The magnetization curve of a spin-½ Heisenberg strip with two sites and two triangles per cell

Each cell n ∈ ℤ has spins aₙ and bₙ of length ½ (ħ = 1), and

H = H₀ − h Sᶻ_total, with H₀ = Σₙ [0.75 (aₙ·bₙ + bₙ·aₙ₊₁) − aₙ·aₙ₊₁ − aₙ·aₙ₊₂].

Bound M, the ground state's Sᶻ per cell, for h ≥ 0.

Bounds on energies, M and h are rounded outwards (lower ones down, upper ones up). Widths come from the printed bounds.

Let e(h) be the ground-state energy per cell. At h = 1, the translates of

K = 0.34 a₁·b₁ + 0.41 a₂·b₂ + 0.4 b₁·a₂ + 0.35 b₂·a₃ − 0.5 a₁·a₂ − 0.5 a₂·a₃ − a₁·a₃ − 0.18 aᶻ₁ − 0.64 aᶻ₂ − 0.18 aᶻ₃ − 0.5 bᶻ₁ − 0.5 bᶻ₂

add up to H. The lowest sectors of K begin at −1.105 for total Sᶻ = −½ (10 states), −1.326 for ½ (10), −1.32805 for 3/2 (5) and −1.125 for 5/2 (1). So e(1) ≥ −1.329.

Below, L ≤ e comes in the same way from clusters of up to eleven spins, with optimized weights. These are separate certificates, which are not printed, and L(1) = −1.285 improves on the bound from K. A matrix-product state with ⟨H₀⟩ ≤ ε and magnetization m (both rounded safely) gives e ≤ U = ε − hm, rounded up. Reversing all spins shows that M ≥ 0 for h > 0. A ground state at h is a trial state at h′, so (h′ − h)M ≤ U(h) − L(h′), and the best h′ on each side gives the last column. A cluster certificate proves M = 1 for h > 1.501.

h | ε | m | U | L | proved M
0 | −1.0442 | 0 | −1.0442 | −1.077 | within ±0.14
0.2 | −1.0373 | 0.059 | −1.0491 | −1.084 | 0 to 0.23
0.4 | −1.0088 | 0.1531 | −1.07 | −1.1 | 0 to 0.32
0.6 | −0.954 | 0.2622 | −1.1113 | −1.139 | 0.06 to 0.43
0.8 | −0.8696 | 0.3826 | −1.1756 | −1.196 | 0.18 to 0.55
1 | −0.7498 | 0.5154 | −1.2652 | −1.285 | 0.34 to 0.67
1.2 | −0.5835 | 0.6663 | −1.383 | −1.399 | 0.49 to 0.81
1.4 | −0.3442 | 0.8497 | −1.5337 | −1.5432 | 0.67 to 0.96
1.6 | −0.125 | 1 | −1.725 | −1.725 | 1

The trial magnetization rises at every step of this grid until it saturates.

At h = 0.8, the rows 0.4 and 1 give (−1.1 + 1.1756)/0.4 ≤ M ≤ (−1.1756 + 1.285)/0.2. That interval depends on the cluster (a run of sites in the order a₁, b₁, a₂, …) as follows. The row a₁…a₃ beats the −1.329 of K on the same cluster, because K has simple weights in place of the optimal ones.

best of up to three clusters of each length, by the sum of both L | L(0.4) | L(1) | M(0.8) | width, as a part of saturation | time
a₁…a₃ | −1.196 | −1.328 | 0 to 0.77 | 77% | 0.07 s
a₁…b₃ | −1.161 | −1.318 | 0.03 to 0.72 | 69% | 0.1 s
a₁…a₄ | −1.144 | −1.311 | 0.07 to 0.68 | 61% | 0.2 s
a₁…b₄ | −1.121 | −1.301 | 0.13 to 0.63 | 50% | 0.5 s
a₁…a₅ | −1.117 | −1.291 | 0.14 to 0.58 | 44% | 1 s
a₁…b₅ | −1.105 | −1.285 | 0.17 to 0.55 | 38% | 3 s
first table (up to 11 spins) | −1.1 | −1.285 | 0.18 to 0.55 | 37% | 6 s

The rounded table can't prove an exactly flat plateau, but it limits how wide one can be. A state of magnetization M has ⟨H₀⟩ ≥ L + hM for every row of the first table. To be a ground state it must lie at or below every trial energy, which is possible only between the fields listed here for chosen values of M.

M | ⟨H₀⟩ ≥ | lowest h | highest h
0 | −1.077 | 0 | (−1.0088 + 1.077)/0.1531 ≤ 0.45
1/2 | −0.785 | (−0.785 + 0.8696)/(0.5 − 0.3826) ≥ 0.72 | (−0.5835 + 0.785)/(0.6663 − 0.5) ≤ 1.22